The Ising ferromagnet in a field on a three-dimensional net with coordination 4, from its Lee–Yang zeros

The infinite net has sites A to E in each cell (r₁,r₂,r₃). The bonds are A–B, A–C(−1,0,0), A–D, A–D(0,0,−1), B–C, B–E, B–E(0,0,−1), C–D(1,−1,0), C–E(0,−1,0), D–E and their translates, where a bare letter means cell 0. Relative to all spins up, each bond of unlike spins has weight u = e^(−2βJ) = 1/2, and each down spin z = e^(−2βh) = 1/3. Bound p = lim (ln Z)/N per site.

Bounds, including that on the zeros' angle, are rounded outwards (lower ones down, upper ones up). Gaps come from the printed numbers.

By Lee and Yang all zeros lie at z = e^(iθ), so p is the mean of g(x) = ½ ln(4/9 + (1/3)x) over x = 2 − 2cos θ in [0, 4], and g's derivatives alternate in sign. The cluster expansion p = Σ bₖzᵏ gives cₖ = ⟨cos kθ⟩ = −k bₖ, and then ⟨x⟩ = 2 − 2c₁, ⟨x²⟩ = 6 − 8c₁ + 2c₂, and so on.

A cell has five sites of coordination 4, ten bonds, no triangles and two four-rings. Expanding the density of down spins on Weitz's tree of self-avoiding walks gives:
b₁ = u⁴, so c₁ = −1/16
b₂ = 2u⁶ − (5/2)u⁸, so c₂ = −11/256
b₃ = 6u⁸ − 16u¹⁰ + (31/3)u¹², so c₃ = −127/4096
b₄ = (2/5)u⁸ + (102/5)u¹⁰ − (443/5)u¹² + (602/5)u¹⁴ − (1057/20)u¹⁶, so c₄ ≈ −0.02558
b₅ = (16/5)u¹⁰ + (359/5)u¹² − (2336/5)u¹⁴ + (5014/5)u¹⁶ − (4576/5)u¹⁸ + (1524/5)u²⁰, so c₅ ≈ −0.02120
b₆ = (2/5)u¹⁰ + 19u¹² + (1236/5)u¹⁴ − (11938/5)u¹⁶ + (108646/15)u¹⁸ − 10299u²⁰ + (35382/5)u²² − (56989/30)u²⁴, so c₆ ≈ −0.01840
The next cₖ are about −0.0160, −0.0142, −0.0128, −0.0116, −0.0107.

For k = 0, 1, …, the moments mₖ = ⟨xᵏ⟩ begin 1, 17/8, 821/128, 43871/2048, then about 75.0387, 270.259. The means of (4 − x)xᵏ begin 15/8, 267/128, 8673/2048, 1744383/163840, then about 29.8959. These means, and the rules and series below, use the unrounded cₖ.

A Gauss, Radau or Lobatto rule replaces the spectrum by a few weighted nodes with the same moments up to order K, fixing none, one or both ends of x's range as nodes. The others are the roots of a polynomial that is orthogonal under the weight which vanishes at those ends. The rule integrates a Hermite interpolant of g, whose remainder has one sign, so rules with a node at 0 give lower bounds and the others upper bounds.
K = 1: Lobatto gives (15/32) g(0) + (17/32) g(4) ≈ −0.1901 + 0.1528, so p ≥ −0.038.
   Gauss gives g(17/8), so p ≤ 0.072.
K = 2: Radau gives (243/821) g(0) + (578/821) g(821/272) ≈ −0.1200 + 0.1309, so p ≥ 0.010.
   Radau gives (50/77) g(89/80) + (27/77) g(4) ≈ −0.066 + 0.101, so p ≤ 0.035.
K = 3: Lobatto gives 0.21189 g(0) + 0.52160 g(2.0302) + 0.2665 g(4) ≈ −0.08591 + 0.02983 + 0.07667, so p ≥ 0.0205.
   Gauss, from the roots of 192x² − 788x + 443, gives 0.4736 g(0.6723) + 0.5264 g(3.432) ≈ −0.0953 + 0.1218, so p ≤ 0.0265.
K = 4: Radau, from the roots of 70880x² − 356954x + 362907, gives 0.1626 g(0) + 0.41127 g(1.4133) + 0.4261 g(3.623) ≈ −0.06593 − 0.01814 + 0.10696, so p ≥ 0.0228.
   Radau, from the roots of 19360x² − 60030x + 23057, gives 0.3690 g(0.4492) + 0.41881 g(2.6516) + 0.21219 g(4) ≈ −0.09605 + 0.05945 + 0.06104, so p ≤ 0.0245.
K = 5: Lobatto, from the roots of x² − 4.04082x + 3.09954, gives 0.130472 g(0) + 0.337747 g(1.02919) + 0.35385 g(3.0116) + 0.177934 g(4) ≈ −0.052902 − 0.040341 + 0.065533 + 0.051188, so p ≥ 0.02347.
   Gauss, from the roots of 59678720x³ − 363907520x² + 565610724x − 146198151, gives 0.2999937 g(0.3214584) + 0.345978 g(2.03921) + 0.35403 g(3.7371) ≈ −0.0892387 + 0.0202492 + 0.0928999, so p ≤ 0.02392.

Gaps are relative to the last row's midpoint, p ≈ 0.0237, and K = 9 is skipped.
K | p ≥ | p ≤ | gap/p
6 | 0.02364 | 0.02377 | 0.55%
7 | 0.023686 | 0.023723 | 0.16%
8 | 0.023699 | 0.023711 | 0.051%
10 | 0.02370481 | 0.02370577 | 0.0041%
11 | 0.02370515 | 0.02370545 | 0.0013%
These rules and 11 exact moments took 4 s. Up to K = 1 the lower rules don't beat the trivial p ≥ 0. The cluster expansion begins 1/48 + 11/4608 + 127/331776 + 8383/106168320 ≈ 0.02368. Over a range of z, until the bounds grow wide, K = 8 gives:
z | p ≥ | p ≤
1/10 | 0.006475 | 0.006476
1/4 | 0.017158 | 0.017160
1/3 | 0.023699 | 0.023711
1/2 | 0.03831 | 0.03871
3/4 | 0.059 | 0.074

The magnetization is M = ⟨(8/9)/(4/9 + (1/3)x)⟩. That function's derivatives have the opposite signs, so the K = 11 rules swap sides and give 0.9456071 ≤ M ≤ 0.9456141. The lowest node of the upper rule for p, x = 0.0888, proves that zeros come within 0.300 radians of z = 1.